Delsarte–Yudin and Cohn–Woo three-point bounds for 13 axes on ℝP² with the long-range repulsion −r

N = 13 undirected axes in ℝ³ act as classical particles. Two at an angle θ have the distance r = sin θ. The energy E sums −r over all 78 pairs, and E₀ is its minimum.

Bounds are rounded outwards (lower ones down, upper ones up). The percentages that pairs and triples leave or close come from the printed bounds.

With t = cos²θ, a pair has f(t) = −(1 − t)^(1/2). The zonal polynomials of ℝP² are P₁ = (3t − 1)/2, P₂ = (35t² − 30t + 3)/8, P₃ = (231t³ − 315t² + 105t − 5)/16, P₄ = (6435t⁴ − 12012t³ + 6930t² − 1260t + 35)/128, … By the addition theorem, each structure factor S_k = 1 + (2/13) Σ_pairs P_k(t) is a sum of squares. For h = Σ c_k P_k,
E = 84.5 c₀ − 6.5 h(1) + Σ_pairs (f − h) + 6.5 Σ_(k≥1) c_k S_k,
so E₀ ≥ 84.5 c₀ − 6.5 h(1) if h ≤ f and c₁, c₂, … ≥ 0.

Where should h touch f? The uniform moments are ⟨t^j⟩ = 1/3, 1/5, 1/7, 1/9, … If S₁ to S_m vanished, a particle's 12 partners would have Σ t^j = 13⟨t^j⟩ − 1 = 10/3, 8/5, 6/7, 4/9, … up to j = m. Rule m, the Gauss or Radau quadrature for these sums, puts w partners at each root t of a polynomial. As f's derivatives are nonnegative, its Hermite interpolant there is an h ≤ f. Each has c_k ≥ 0, and proves E₀ ≥ 6.5 Σ w f. The last column is the rule's own 1 + Σ w P_(m+1)(t), which no real configuration can make negative. All entries are calculated from the unrounded t and w.
m | polynomial | t (w) | f(t) | lower bound | S_(m+1)
1 | 18t − 5 | 5/18 (12) | −0.8498 | −66.288 | −2.9
2 | t(25t − 12) | 0 (5.06), 12/25 (6.94) | −1.000, −0.7211 | −65.412 | −1.3
3 | 245t² − 150t + 9 | 0.067 (6.71), 0.545 (5.29) | −0.9657, −0.6747 | −65.3223 | 1.1
At m = 4, the rule has a root outside (0, 1). Rule 3 has S₅ = 3.8, S₆ = −1.4, S₇ = 0.95, S₈ = 1.0, S₉ = 1.9. Imposing S_k ≥ 0 up to k = 16 gives −65.3179.

For an explicit h of degree 3, round the nodes to 0.05, 0.05, 0.55, 0.55 (doubled where h is tangent). Calculated unrounded and shown to 6 decimals, f's divided differences are
order 0: −0.974679, −0.974679, −0.67082, −0.67082
order 1: 0.512989, 0.607718, 0.745356
order 2: 0.189458, 0.275276
order 3: 0.171636
h = −0.974679 + 0.512989(t − 0.05) + 0.189458(t − 0.05)² + 0.171636(t − 0.05)²(t − 0.55)
= −1.000091 + 0.503912t + 0.077894t² + 0.171636t³
= −0.792022 + 0.462184 P₁ + 0.071301 P₂ + 0.011888 P₃.
Here f − h = (t − 0.05)²(t − 0.55)² f⁽⁴⁾(ξ)/24 ≥ 0, h(1) = −0.24665 and E₀ ≥ −65.323.

Could real particles follow rule 3? Call its shells A, B. The polynomials ℓ_a = Σ ℓ_ak P_k that are 1 on shell a and 0 on the others are 0.443 − 1.3965 P₁, 0.557 + 1.3965 P₁. Sums of their products would be uniform averages, so a pair in shell c, at t, would carry 13 Σ ℓ_ak ℓ_bk P_k(t)/n_k − ℓ_a(1)δ_bc − ℓ_b(1)δ_ac triangles with the other sides a and b, where n_k = 1, 5 counts harmonics. The table uses the unrounded t and ℓ.
ab on c | Gram determinant (best signs) | count
AA on A | 0.833 | 2.436
AB on A | 0.42 | 3.277
BB on A | 0.126 | 2.011
AA on B | 0.42 | 4.16
AB on B | 0.126 | 2.553
BB on B | 0.17 | 1.735
The counts aren't all integers.

For three distinct particles x, y, z let u = x·y, v = x·z, p = y·z − uv and q = (1 − u²)(1 − v²). The zonal polynomials of the azimuths about x become Q₀ = 1, Q₁ = p, Q₂ = 2p² − q, Q₃ = 4p³ − 3pq, Q₄ = 8p⁴ − 8p²q + q², Q₅ = 16p⁵ − 20p³q + 5pq², … Averaged over triples, for i, j of the parity of k, M_k[i, j] = 11⟨u^i v^j Q_k⟩ + ⟨u^(i+j) (1 − u²)^k⟩ is positive semidefinite, by the same addition theorem, and the Gram determinant requires q ≥ p². A semidefinite program adds this up to total degree D, and interval arithmetic verifies its bound.
D | moments | nearest shells t (w) with w > 0.06, uncertified | lower bound | seconds
12 | 33 | 0.03 (3.4), 0.09 (1.5), 0.17 (2.1), 0.55 (5) | no gain | 0.3
16 | 63 | 0.01 (2.4), 0.1 (4.1), 0.33 (0.8), 0.55 (4.4), 0.65 (0.3) | −65.3148 | 0.6
20 | 107 | …, 0.05 (3.1), 0.16 (2.4), 0.45 (1.9), 0.58 (3.2), 0.69 (0.2) | −65.31049 | 2.5
24 | 168 | …, 0.04 (2.9), 0.13 (2.3), 0.32 (1.1), 0.53 (3.2), 0.62 (1.4) | −65.30945 | 17
At D = 24 the partners aren't all resolved into sharp shells. Each t is a group's mean, and the rms spread about the means is 0.02.

The best of 1000 numerical descents has, numerically, the point group C2h, 8 kinds of site and the Delaunay coordinations 5 (×6), 6 (×7), with t from 7×10⁻⁶ to 0.659. Its verified energy gives −65.30945 ≤ E₀ ≤ −65.30254. Random positions average −61.261, so the correlation energy (the amount that the upper bound saves) is 4.042. Pairs alone leave 0.38% of the correlation energy. Triples close 0% of that at D = 12, 20.2% at D = 16, 48.2% at D = 20 and 55.0% at D = 24, leaving 0.17%.

At D = 20 the gain over pairs (uncertified) falls to 95% without M₀, 34% without M₁, 27% without M₂, 31% without M₃, 66% without M₄ and 76% without M₅. It stays above 95% without q ≥ p². These tests don't cover the other constraints. At D = 24, S₁ to S₇ are 0, 0.0010, 0.0035, 1.6, 2.2, 0.29, 0.44 in the relaxed optimum (where 0 means under 10⁻⁴) and 0.00013, 0.0031, 0.041, 1.6, 2.1, 0.25, 0.77 in the trial. On the trial, the certificate's slack comes from M₅ (26%), M₄ (17%), M₆ (17%), penalized triangles (11%), M₁ (9%), M₀ (8%), M₃ (6%) and smaller terms (6%). No pair's slack can exceed the gap, so interval bounds on it show that a ground state has every r ≥ 0.21.